Seven spin-½ electrons on Haldane's sphere at 2l = 6 with V₀ repulsion, total spin 3/2

N = 7 spin-½ electrons share the 7 orbitals of one Landau level on a sphere, a finite shell with l = 3. That is the value 2l = N − 1 of the ferromagnetic ν = 1 state. With n_m the number of pairs of angular momentum 2l − m (spin triplets for odd m, singlets otherwise), and Haldane's pseudopotentials V_m as coefficients,
H = n₀.
Bound the lowest energy E with total spin S = 3/2.

After allowing for any numerical error, bounds are rounded outwards (lower ones down, upper ones up), and the certificate's constant down. Gaps come from the printed numbers, and the shares of the excess are rounded to sum to 100%.

The 7 numbers n_m ≥ 0 sum to 21, of which S(S + 1)/2 + 3N(N − 2)/8 = 15 are triplets. Spread evenly over the pair states they give 2.786, the mean energy of all 392 states with S = S_z = 3/2. The best S = 3/2 vector in 47 occupation states (60 ms) gives E ≤ 0.850. Gaps to the upper bound are given as shares of the 1.936 gained below that mean.

Minimizing ⟨H⟩ over mean n_m, under conditions that every state obeys, bounds E from below. The rank-k density multipole has the square G_k = 7 + 2 Σ R_k(m) n_m ≥ 0, where the 6j symbol in R_k(m) = 7(−1)^m{3 3 6−m; 3 3 k} makes it a polynomial in x = (6 − m)(7 − m)/24 − 1: R₁ = x, R₂ = (24 x² + x − 8)/15. The spin density gives G′_k = 21 + 2 (Σ_triplet − 3 Σ_singlet) R_k n_m ≥ 0.
The G_k with k ≤ 3 leave the bound at the trivial 0.
With G₁, …, G₄ alone, the minimum 0.038 has n₀ = 3/77, n₁ = 32/3, n₂ = 96/77, n₃ = 13/3, n₄ = 25/7 and n₆ = 8/7, where R₄ ≈ 0.045, −0.258, 0.490, −0.167, −0.500, 1.000 and G₁ = G₂ = G₃ = G₄ = 0.
Each row gives the bound, and the multipole that its minimum violates most (relative to its constant term), both from unrounded n_m.
conditions | E ≥ | gap | worst multipole | time
G_k, k ≤ 3 | 0.000 | 44% | G₄ = −1.7 | <1 ms
G_k, k ≤ 4 | 0.038 | 42% | all ≥ 0 | <1 ms
all G_k, G′_k | 0.038 | 42% | all ≥ 0 | 2 ms

A rounded certificate for the full linear program subtracts
0.2987 G₁ + 0.269 G₂ + 0.1526 G₃ + 0.0459 G₄ − 0.0216 (triplets − 15)
from H, leaving the constant −5.68740 and pair energies ≥ 0.27266. So E ≥ 21·0.27266 − 5.68740 ≥ 0.038. The best trial state's excess of 0.812 over that sits, by unrounded values, in G₃ (32%), G₂ (28%), G₁ (18%), G₄ (16%) and n₅ (6%).

For cubic O, O†O + OO† has no three-body part, so it constrains the n_m too. Its positivity for O = a†a†a† (T1: 13 blocks up to 2×2, 30 ms) gives 0.591 (gap 13%). Adding O = a†a†a (T2: 19 blocks up to 7×7, 70 ms) gives 0.663 (gap 9.7%). In all, 0.663 ≤ E ≤ 0.850, with the lower bound from the run with T2, whose own certificate isn't printed.

The mean n_m at each optimum, and the structure factor from all the unrounded n_m (uncertified):
m | x | spread evenly | linear program | + T1, T2 | best trial
0 | 0.75 | 2.79 | 0.04 | 0.66 | 0.85
1 | 0.25 | 7.86 | 10.67 | 9.32 | 9.03
2 | −0.17 | 1.93 | 1.25 | 2.28 | 2.54
3 | −0.50 | 5.00 | 4.33 | 4.44 | 4.40
4 | −0.75 | 1.07 | 3.57 | 2.30 | 2.12
5 | −0.92 | 2.14 | 0 | 1.24 | 1.57
6 | −1.00 | 0.21 | 1.14 | 0.76 | 0.48
G_k/7 for k = 1, …, 6, linear program: 0, 0, 0, 0, 0.36, 1.54.
+ T1, T2: 0.03, 0.12, 0.16, 0.38, 0.50, 1.02.
Best trial: 0.07, 0.12, 0.24, 0.40, 0.61, 0.86.

The same conditions, spin by spin:
S | E ≥ | E ≤
1/2 | 0.829 | 1.162
3/2 | 0.663 | 0.850
5/2 | 0.386 | 0.465
7/2 | 0.000 | 0.001
So the ground state has S = 7/2.